The three lowest ³Pᵉ levels of Be²⁺, with all forces screened at κ = 0.008

Two electrons move in continuous space around a fixed nucleus of charge 4. In atomic units,
H = p₁²/2 + p₂²/2 − 4exp(−0.008r₁)/r₁ − 4exp(−0.008r₂)/r₂ + exp(−0.008r₁₂)/r₁₂.
The ³Pᵉ sector has L = 1, even parity and antisymmetry in the positions of 1 and 2. It has no s orbitals, so its continuum starts at E∞, the screened 2p energy of Be³⁺. Enclose its lowest levels E₁ ≤ E₂ ≤ E₃, relative to the binding energies Bₖ = E∞ − Eₖ, taking the bound on E₄ from a homotopy.

Bounds and the final ranges are rounded outwards (lower ends down, upper ends up), but Ritz values along the path to the nearest. Gaps, shortfalls and margins come from the printed numbers, unless stated otherwise.

The start. Dropping exp(−0.008r₁₂)/r₁₂ leaves H(0), two electrons in −4exp(−0.008r)/r. Counting nodes in interval arithmetic gives −1.968159367 ≤ E∞ ≤ −1.968159365. Every other orbital with l ≥ 1 lies above −0.86, and twice that exceeds E∞, so below E∞ one electron stays in 2p. Screening raises a level by between 0 and 0.032:
orbital | Coulomb | screened ≥ | Coulomb + 0.032
2p | −2.00000 | −1.96816 | −1.96800
3p | −0.88889 | −0.85732 | −0.85689
4p | −0.50000 | −0.46875 | −0.46800
5p | −0.32000 | −0.28916 | −0.28800
6p | −0.22222 | −0.19188 | −0.19022
7p | −0.16327 | −0.13348 | −0.13127
8p | −0.12500 | −0.09586 | −0.09300
9p | −0.09877 | −0.07035 | −0.06677
10p | −0.08000 | −0.05234 | −0.04800
Adding E∞, the lowest ³Pᵉ levels of H(0) are at least −3.9364 (2p²), −2.8255 (2p3p), −2.4370 (2p4p), −2.2574 (2p5p), −2.1601 (2p6p), −2.1017 (2p7p), −2.0641 (2p8p), −2.0386 (2p9p) and −2.0205 (2p10p).

The homotopy. H(t) = H(0) + t exp(−0.008r₁₂)/r₁₂ increases with t, so a lower bound on a level holds for all later t. Each step picks a t at which level j is still under the known bound ρ on level j + 1, and bounds level j by Temple's inequality, Eⱼ ≥ ⟨H⟩ − σ²/(ρ − ⟨H⟩), for a function of 111 terms with variance σ². It starts from H(0)'s level 6, and rounds each bound down:
t | known | ⟨H(t)⟩ | σ² | new
0.65 | E₆ ≥ −2.1017 | −2.10267 | 7.60e-7 | E₅ ≥ −2.1035
1 | E₅ ≥ −2.1035 | −2.13379 | 1.54e-6 | E₄ ≥ −2.1339
So the index falls from 6 to 4, and that level's Ritz value at t = 1 is −2.1338.

The lowest Ritz values along the path, in the homotopy's space of 111 terms:
t | E₁ | E₂ | E₃ | E₄ | E₅
0 | −3.9363 | −2.8254 | −2.4369 | −2.2573 | −2.1600
0.25 | −3.7767 | −2.7333 | −2.3843 | −2.2236 | −2.1369
0.5 | −3.6220 | −2.6459 | −2.3344 | −2.1918 | −2.1151
0.75 | −3.4721 | −2.5632 | −2.2873 | −2.1618 | −2.0947
1 | −3.3270 | −2.4853 | −2.2429 | −2.1338 | −2.0756

Temple and Lehmann. Take the bound on E₄ as ρ = −2.1339. No level lies between E₃ and ρ, so (H − E₃)(H + 2.1339) ≥ 0. Any ψ with ⟨H⟩ < −2.1339 and variance σ² then gives E₃ ≥ ⟨H⟩ − σ²/(−2.1339 − ⟨H⟩). Temple's bound uses the third Rayleigh–Ritz function, and Lehmann's the function that maximizes the right-hand side, among
ψ = AP(Ω) exp(−2r₁ − 0.98r₂) + AP(Ω − 2) exp(−3r₁ − 3r₂) − (1 ↔ 2),
where wⱼ = xⱼ + iyⱼ, A = w₁z₂ − z₁w₂, and each P(n) is any polynomial of degree n in r₁, r₂, r₁₂ (absent for n < 0). The table gives the Ritz upper bound, that function's variance, the two lower bounds, and the gap from Lehmann to Ritz.
Ω | terms | Ritz | σ² | Temple | Lehmann | gap/B₃ | seconds
1 | 4 | −1.25 | 1.45 | – | – | – | 0.1
2 | 11 | −2.208 | 0.0579 | −2.99 | −2.49 | 1.0 | 0.3
3 | 23 | −2.2408 | 0.00449 | −2.283 | −2.2488 | 0.029 | 0.5
4 | 42 | −2.24282 | 4.95e-4 | −2.2474 | −2.24342 | 0.0022 | 1
5 | 69 | −2.242938 | 1.74e-5 | −2.24310 | −2.242977 | 1.4e-4 | 2
6 | 106 | −2.2429413 | 1.20e-6 | −2.242953 | −2.2429448 | 1.3e-5 | 2
7 | 154 | −2.24294150 | 7.54e-8 | −2.24294220 | −2.24294189 | 1.4e-6 | 7
Up to Ω = 1 the Ritz value exceeds −2.1339, so no lower bound is given. At Ω = 3, by the unrounded values, Lehmann gives up about 0.0015 in ⟨H⟩ to cut σ² from 0.00449 to 9.85e-4. Interval arithmetic certifies −2.24294189 ≤ E₃ ≤ −2.24294150, and the upper bound gives the scale B₃ ≈ 0.2748.

A certificate of 10 terms:
ψ = (1 − 0.91r₂ + 0.082r₁₂ + 0.24r₂² − 0.076r₂r₁₂ − 0.047r₂³ + 0.012r₂²r₁₂ + 0.0064r₂⁴) A exp(−2r₁ − 0.98r₂) + (−0.2r₁r₂ + 0.52r₂r₁₂) A exp(−3r₁ − 3r₂) − (1 ↔ 2)
has ⟨H⟩ ≈ −2.24247 and σ² ≈ 6.84e-4. Subtracting 6.84e-4/0.10857 gives E₃ ≥ −2.2488, which is 0.021 B₃ short of the upper bound. Refitting without each term in turn, with unrounded coefficients, multiplies the shortfall by 12, 9.7, 1.8, 3.1, 2.3, 2.1, 2.2, 3.7, 1.1, 1.6.

What mattered for E₃. With the space at Ω = 6 restricted in one way at a time, the unrounded bounds lie this far from the unrounded Ritz value at Ω = 7, in units of B₃:
restriction | terms | Ritz above | Lehmann below
full space | 106 | 3.9e-7 | 1.2e-5
without exp(−3r₁ − 3r₂) | 84 | 8.2e-6 | 5.7e-4
no r₁₂ in P | 37 | 0.0034 | 0.022
even powers of r₁₂ in P | 64 | 9.6e-5 | 0.011
P linear in r₁₂ | 64 | 1.8e-5 | 0.0020
P quadratic in r₁₂ | 83 | 6.5e-7 | 7.5e-5

Level 2. The lower bound on E₃, rounded down, now serves as ρ = −2.243, with
ψ = AP(Ω) exp(−2r₁ − 1.3r₂) + AP(Ω − 2) exp(−3r₁ − 3r₂) − (1 ↔ 2).
Ω | terms | Ritz | σ² | Temple | Lehmann | gap/B₂ | seconds
1 | 4 | −2.4445 | 0.0595 | −2.74 | −2.70 | 0.49 | 0.07
2 | 11 | −2.4840 | 0.00396 | −2.501 | −2.4903 | 0.012 | 0.2
3 | 23 | −2.48522 | 4.05e-4 | −2.4869 | −2.48589 | 0.0013 | 0.4
4 | 42 | −2.485286 | 2.763e-5 | −2.48541 | −2.485371 | 1.6e-4 | 0.7
5 | 69 | −2.4852884 | 3.38e-6 | −2.485303 | −2.4852981 | 1.9e-5 | 1
6 | 106 | −2.48528860 | 3.23e-7 | −2.4852900 | −2.48528960 | 1.9e-6 | 3
So −2.48528960 ≤ E₂ ≤ −2.48528860, and the upper bound gives the scale B₂ ≈ 0.5171.

A certificate of 9 terms:
ψ = (1 − 0.081r₁ + 0.38r₁₂ − 0.28r₂² − 0.28r₂r₁₂ + 0.031r₂²r₁₂ − 0.0053r₂⁴) A exp(−2r₁ − 1.3r₂) + (0.74 + 2.1r₂) A exp(−3r₁ − 3r₂) − (1 ↔ 2)
has ⟨H⟩ ≈ −2.48486 and σ² ≈ 0.00111. Subtracting 0.00111/0.24186 gives E₂ ≥ −2.4895, which is 0.0081 B₂ short of the upper bound. Refitted without each term in turn, the shortfall grows by factors of 8.9, 1.6, 6.1, 5.6, 3.5, 1.6, 1.4, 3.3, 2.3.

Uncertified moments of three trial functions for E₂, where a cusp is the mean logarithmic slope of ψ/A at contact:
function | Ritz, Ω = 2 | Lehmann, Ω = 2 | Ritz, Ω = 6
⟨r₁⟩ = ⟨r₂⟩ | 2.508 | 2.451 | 2.564
⟨r₁₂⟩ | 4.011 | 3.908 | 4.115
⟨1/r₁₂⟩ | 0.3153 | 0.3268 | 0.3096
cusp in r₁ (Kato's value: −2) | −2.061 | −2.013 | −2.000
cusp in r₁₂ (Kato's value: 0.25) | 0.139 | 0.166 | 0.246

Level 1. The lower bound on E₂, rounded down, now serves as ρ = −2.486, with
ψ = AP(Ω) exp(−2r₁ − 2r₂) + AP(Ω − 2) exp(−4.4r₁ − 4.4r₂) − (1 ↔ 2).
Ω | terms | Ritz | σ² | Temple | Lehmann | gap/B₁ | seconds
0 | 1 | −3.288 | 0.103 | −3.42 | −3.42 | 0.097 | 0.04
1 | 3 | −3.3243 | 0.0118 | −3.339 | −3.3325 | 0.0060 | 0.09
2 | 8 | −3.32694 | 6.58e-4 | −3.32773 | −3.32752 | 4.3e-4 | 0.3
3 | 16 | −3.326992 | 1.02e-4 | −3.32712 | −3.327078 | 6.3e-5 | 0.5
5 | 47 | −3.3269990 | 3.27e-6 | −3.3270029 | −3.3270014 | 1.8e-6 | 1
So −3.3270014 ≤ E₁ ≤ −3.3269990, and the upper bound gives the scale B₁ ≈ 1.359.

A certificate of 8 terms:
ψ = (1 + 0.18r₁₂ + 0.14r₂² − 0.077r₁r₂ + 0.13r₂r₁₂ − 0.054r₁₂² − 0.03r₂²r₁₂ + 0.0063r₁₂³) A exp(−2r₁ − 2r₂) − (1 ↔ 2)
has ⟨H⟩ ≈ −3.326359 and σ² ≈ 7.84e-4. Subtracting 7.84e-4/0.840359 gives E₁ ≥ −3.32730, which is 2.2e-4 B₁ short of the upper bound. Refitted without each term in turn, the shortfall grows by factors of 360, 14, 16, 6.8, 4.2, 4.1, 2.0, 1.9.

Where the slack in E₁ is. By quadrature, each range of the larger distance holds these shares of the Ritz function's probability and variance:
max(r₁, r₂) | probability at Ω = 3 | σ² at Ω = 2 | σ² at Ω = 3
below 0.5 | 0.1% | 7.7% | 3.6%
0.5 to 1 | 8.7% | 22.8% | 36.9%
1 to 2 | 62.0% | 34.2% | 45.9%
2 to 5 | 29.2% | 35.0% | 13.1%
above 5 | < 0.1% | 0.3% | 0.5%

What the starting level buys:
start at t = 0 | steps in t | E₄ ≥ | margin over E₃'s upper bound, in B₃
E₄ ≥ −2.2574 | none | −2.2574 | too low
E₅ ≥ −2.1601 | 0.755 | −2.1625 | 0.29
E₆ ≥ −2.1017 | 0.65, 1 | −2.1339 | 0.40
E₇ ≥ −2.0641 | 0.575, 1, 1 | −2.1339 | 0.40
E₈ ≥ −2.0386 | 0.52, 1, 1, 1 | −2.1339 | 0.40
E₉ ≥ −2.0205 | 0.48, 0.93, 1, 1, 1 | −2.1339 | 0.40

What follows. One unit of energy is about 27.211 eV, and the approximate values come from the lower ends. The last 2 columns show how far each lower bound falls short of the best upper one, divided by that level's scale.
k | Bₖ | ≈ Bₖ in eV | H(0) | Lehmann
1 | 1.3588396 to 1.3588421 | 37.0 | 0.45 | 1.8e-6
2 | 0.51712923 to 0.51713024 | 14.1 | 0.66 | 1.9e-6
3 | 0.27478213 to 0.27478253 | 7.48 | 0.71 | 1.4e-6
The fourth ³Pᵉ level is bound by at most 0.17.